Delsarte–Yudin bounds for 44 particles on the sphere S³ with the long-range repulsion −r^(3/2)

N = 44 classical particles lie on the unit sphere in ℝ⁴, and r is the chord between two. The energy E sums −r^(3/2) over all 946 pairs, and E₀ is its minimum.

Bounds are rounded outwards (lower ones down, upper ones up). Gaps come from the printed bounds, and shares of the gap are rounded so that they add up.

With t = x·y = 1 − r²/2, a pair has f(t) = −(2 − 2t)^(3/4). The zonal polynomials of S³ are P₁ = t, P₂ = (4t² − 1)/3, P₃ = 2t³ − t, P₄ = (16t⁴ − 12t² + 1)/5, P₅ = (16t⁵ − 16t³ + 3t)/3, P₆ = (64t⁶ − 80t⁴ + 24t² − 1)/7, … By the addition theorem, each structure factor S_k = 1 + (1/22) Σ_pairs P_k(t) is a sum of squares. For h = Σ c_k P_k,
E = 968 c₀ − 22 h(1) + Σ_pairs (f − h) + 22 Σ_(k≥1) c_k S_k,
so E₀ ≥ 968 c₀ − 22 h(1) if h ≤ f and c₁, c₂, … ≥ 0.

Where should h touch f? The uniform moments are ⟨t^j⟩ = 0, 1/4, 0, 1/8, 0, 5/64, 0, 7/128, … If S₁ to S_m vanished, a particle's 43 partners would have Σ t^j = 44⟨t^j⟩ − 1 = −1, 10, −1, 9/2, −1, 39/16, −1, 45/32, … up to j = m. Rule m, the Gauss or Radau quadrature for these sums, puts w partners at each root t of a polynomial. As f's derivatives are nonnegative, its Hermite interpolant there is an h ≤ f. Each has c_k ≥ 0, and proves E₀ ≥ 22 Σ w f. The last column is the rule's own 1 + Σ w P_(m+1)(t), which no real configuration can make negative. All entries are calculated from the unrounded t and w.
m | polynomial | t (w) | f(t) | lower bound | S_(m+1)
1 | 43t + 1 | −0.023 (43) | −1.711 | −1618.7 | −13
2 | (t + 1)(14t − 3) | −1 (8.41), 3/14 (34.59) | −2.828, −1.404 | −1591.5 | −14
3 | 13t² + t − 3 | −0.520 (20.82), 0.443 (22.18) | −2.303, −1.084 | −1583.56 | −6.8
4 | (t + 1)(18t² − 4t − 3) | −1 (2.89), −0.312 (23.08), 0.534 (17.03) | −2.828, −2.062, −0.9482 | −1582.118 | −6.5
5 | 30t³ + 6t² − 13t − 1 | −0.731 (9.78), −0.075 (20.52), 0.606 (12.7) | −2.538, −1.776, −0.8365 | −1581.550 | −2.9
6 | (t + 1)(96t³ − 6t² − 36t + 1) | −1 (1.18), −0.596 (12.32), 0.028 (18.38), 0.631 (11.12) | −2.828, −2.388, −1.647, −0.7966 | −1581.4414 | −1.1
7 | 56t⁴ + 40t³ − 27t² − 15t + 1 | −0.893 (2.94), −0.518 (12.09), 0.061 (17.22), 0.636 (10.75) | −2.714, −2.300, −1.605, −0.7879 | −1581.4272 | 3.8
At m = 8, the rule has a root outside (−1, 1). Rule 7 has S₉ = 4.5, S₁₀ = −2.3, S₁₁ = −0.38, S₁₂ = 1.6, S₁₃ = 0.61.

For an explicit h of degree 5, round the nodes to −0.7, −0.7, −0.1, −0.1, 0.6, 0.6 (doubled where h is tangent). Calculated unrounded and shown to 6 decimals, f's divided differences are
order 0: −2.503855, −2.503855, −1.806413, −1.806413, −0.845897, −0.845897
order 1: 1.104642, 1.162404, 1.231645, 1.372165, 1.586057
order 2: 0.09627, 0.115402, 0.200743, 0.305559
order 3: 0.031888, 0.065647, 0.149737
order 4: 0.025969, 0.064685
order 5: 0.029782
h = −2.503855 + 1.104642(t + 0.7) + 0.09627(t + 0.7)² + 0.031888(t + 0.7)²(t + 0.1) + 0.025969(t + 0.7)²(t + 0.1)² + 0.029782(t + 0.7)²(t + 0.1)²(t − 0.6)
= −1.681831 + 1.260562t + 0.153755t² + 0.068077t³ + 0.05575t⁴ + 0.029782t⁵
= −1.636424 + 1.303907 P₁ + 0.146675 P₂ + 0.048929 P₃ + 0.017422 P₄ + 0.005584 P₅.
Here f − h = (t + 0.7)²(t + 0.1)²(t − 0.6)² f⁽⁶⁾(ξ)/720 ≥ 0, h(1) = −0.11391 and E₀ ≥ −1581.56.

Rule 7 violates S₁₀ ≥ 0. Linear programs go further, with h ≤ f proved in interval arithmetic.
degree | k > 7 held at S_k ≈ 0 | nearest shells t (w) with w ≥ 0.01, uncertified | lower bound | next S_k ≤ −0.002 (k ≤ 24) | seconds
10 | 10 | −0.474 (10.78), 0.068 (16.8), 0.637 (10.7) | −1581.4260 | S₁₁ = −2.6 | 0.06
11 | 10, 11 | −0.269 (6.55), 0.094 (14.85), 0.638 (10.57) | −1581.4239 | S₁₂ = −1.1 | 0.07
12 | 10, 11, 12 | −0.174 (7.17), 0.114 (13.02), 0.639 (10.51) | −1581.4231 | S₁₅ = −0.052 | 0.07
15 | 10, 11, 12, 15 | −0.174 (7.17), 0.114 (13.01), 0.639 (10.51) | −1581.4231 | S₁₉ = −0.65 | 0.09
24 | 10, 11, 12, 19, 24 | −0.161 (7.21), 0.117 (12.73), 0.639 (10.5) | −1581.4230 | – | 0.1

The best of 1000 numerical descents has, numerically, 7 kinds of site, with t from −1 to 0.709. Its verified energy gives −1581.4230 ≤ E₀ ≤ −1581.4052. Random positions average −1546.81, so the correlation energy (the amount that the upper bound saves) is 34.60. Relative to the correlation energy, the gap is 108% at degree 1, 29% at 2, 6.2% at 3, 2.1% at 4, 0.42% at 5, 0.10% at 6, 0.064% at 7, 0.060% at 10, 0.054% at 11, 0.052% at 12, 0.052% at 15 and 0.051% at 24.

Of the remaining gap of 0.0178, Σ (f − h) supplies 35.2% (all shares are uncertified, and from unrounded values). Here the trial's pairs are assigned to the relaxed optimum's nearest shell in t:
r | partners, relaxed | partners, trial | share of gap
0.850 | 10.5 | 11 | 31.6%
1.329 | 12.7 | 12.91 | 3.1%
1.524 | 7.21 | 7.09 | under 0.1%
1.727 | 1.03 | 1.36 | under 0.1%
1.786 | 9.31 | 9.64 | 0.5%
1.927 | 1.42 | 0 | 0%
1.992 | 0.68 | 0 | 0%
2.000 | 0.12 | 1 | under 0.1%
The S_k supply 64.8%, with 4.1% from those that the next table leaves out. Forbidding P_k at degree 24 adds the last column to the relative gap. A 0 means zero within the solvers' tolerance.
k | c_k | relaxed S_k | trial S_k | share of gap | loss
1 | 1.31 | 0 | 0 | 0% | 2100%
2 | 0.150 | 0 | 1.5×10⁻⁵ | 0.3% | 89%
4 | 0.0222 | 0 | 0.0030 | 8.2% | 5.4%
5 | 0.00916 | 0 | 0 | 0% | 1.7%
6 | 0.00317 | 0 | 0.093 | 36.4% | 0.29%
7 | 0.000697 | 0 | 0 | 0% | 0.028%
8 | 0 | 4.6 | 5.3 | 0% | 0
9 | 0 | 2.0 | 0 | 0% | 0
10 | 9.72×10⁻⁵ | 0 | 1.3 | 15.8% | 0.0074%

No slack term can exceed the gap, so a ground state has every r ≥ 0.38 (by interval bounds on the last f − h; the trial's least is 0.763) and S₁ ≤ 0.0178/(22c₁) ≤ 0.00062, or |Σx| ≤ 0.17.